Chiral XY chain with a biquadratic coupling in the potential (1 − cos x) + 0.1(1 − cos 2x)

An infinite classical chain has planar spins at angles xᵢ, and H = Σ [W(xᵢ₊₁ − xᵢ) + V(xᵢ)], with W(d) = 1 − cos(d − a) + 0.2(1 − cos 2d) and V(x) = (1 − cos x) + 0.1(1 − cos 2x). Bound the least energy per site, E₀, over all configurations and mean twists, for a = 45°, 55°, 85°, 125°, 130° and 170°.

Bounds are rounded outwards (lower ones down, upper ones up). Gaps come from the printed bounds.

Give the link from x to y the energy W(y − x) + (V(x) + V(y))/2 + u(y) − u(x). For any bounded u the last two terms telescope, so the cheapest link bounds E₀ from below. The symmetry (x, y) → (−y, −x) allows an odd u, so take u = Σ bₘ sin mx, with m = 1 to n. A linear program chooses the bₘ, and interval arithmetic on a refined grid, with a bound on the curvature between its points, proves each minimum. By periodicity only |y − x − a| ≤ π matters.

For a = 45°, the trial state, from a search of periodic ones, has every x = 0°. It gives E₀ ≤ 0.29290. With u = 0 a cheapest link runs from about −11° to 11°, and changes sin x by 0.38, which a chain cannot do on average. Percentages are relative to the upper bound.

n | bₘ | lower bound | gap
0 | – | 0.161 | 45%
1 | 0.7 | 0.29287 | 0.010%

For a = 55°, the trial state has every x = 0°. It gives E₀ ≤ 0.42643. With u = 0 a cheapest link runs from about −13° to 13°, and changes sin x by 0.45.

n | bₘ | lower bound | gap
0 | – | 0.237 | 44%
1 | 0.8 | 0.42631 | 0.028%

For a = 85°, the trial state has every x = 0°. It gives E₀ ≤ 0.91285, while states with mean steps of 51.4° and 60° lie 14% and 17% higher (such comparisons use unrounded energies, and omit rivals with periods over 7 sites, which can lie closer or slightly lower). With u = 0 a cheapest link runs from about −22° to 22°, and changes sin x by 0.75.

n | bₘ | lower bound | gap
0 | – | 0.539 | 41%
1 | 0.65 | 0.8662 | 5.1%
2 | 0.6786, 0.1565 | 0.91279 | 0.0066%

For a = 125°, the trial state takes x = 29.1°, 180°, 330.9° and repeats 360° further on, a mean step of 120°. It gives E₀ ≤ 1.21072, while states with mean steps of 144° and 154.3° lie 0.79% and 3.0% higher. With u = 0 a cheapest link runs from about −56° to 56°, and changes sin x by 1.7. A step is skipped if the linear program's unrounded optimum gains under 0.1% on the step before.

n | bₘ | lower bound | gap
0 | – | 0.947 | 22%
1 | 0.161 | 1.20129 | 0.78%
2 | – | gains under 0.1% | –
3 | 0.1808, −0.0020, −0.0117 | 1.20547 | 0.43%
5 | not listed | 1.20972 | 0.083%

For a = 130°, the trial state takes x = 48.7°, 211.2°, 360°, 508.8°, 671.3° and repeats 720° further on, a mean step of 144°. It gives E₀ ≤ 1.19634, while states with mean steps of 154.3° and 120° lie 1.1% and 1.5% higher. With u = 0 a cheapest link runs from about −60° to 60°, and changes sin x by 1.7.

n | bₘ | lower bound | gap
0 | – | 0.965 | 19%
1 | 0.124 | 1.1726 | 2.0%
2 | 0.1424, −0.0148 | 1.1794 | 1.4%
3 | 0.1570, −0.0183, −0.0123 | 1.18814 | 0.69%
5 | not listed | 1.19623 | 0.0092%

For a = 170°, the trial state takes x = 0°, 180° and repeats 360° further on, a mean step of 180°. It gives E₀ ≤ 1.01520, while states with mean steps of 154.3° and 144° lie 12% and 18% higher. With u = 0 a cheapest link runs from about −166° to 6°, and changes sin x by 0.35.

n | bₘ | lower bound | gap
0 | – | 1.0031 | 1.2%
1 | 0.02 | 1.00713 | 0.79%
2 | 0.0032, −0.0790 | 1.01511 | 0.0089%

The lower bounds took 4 s.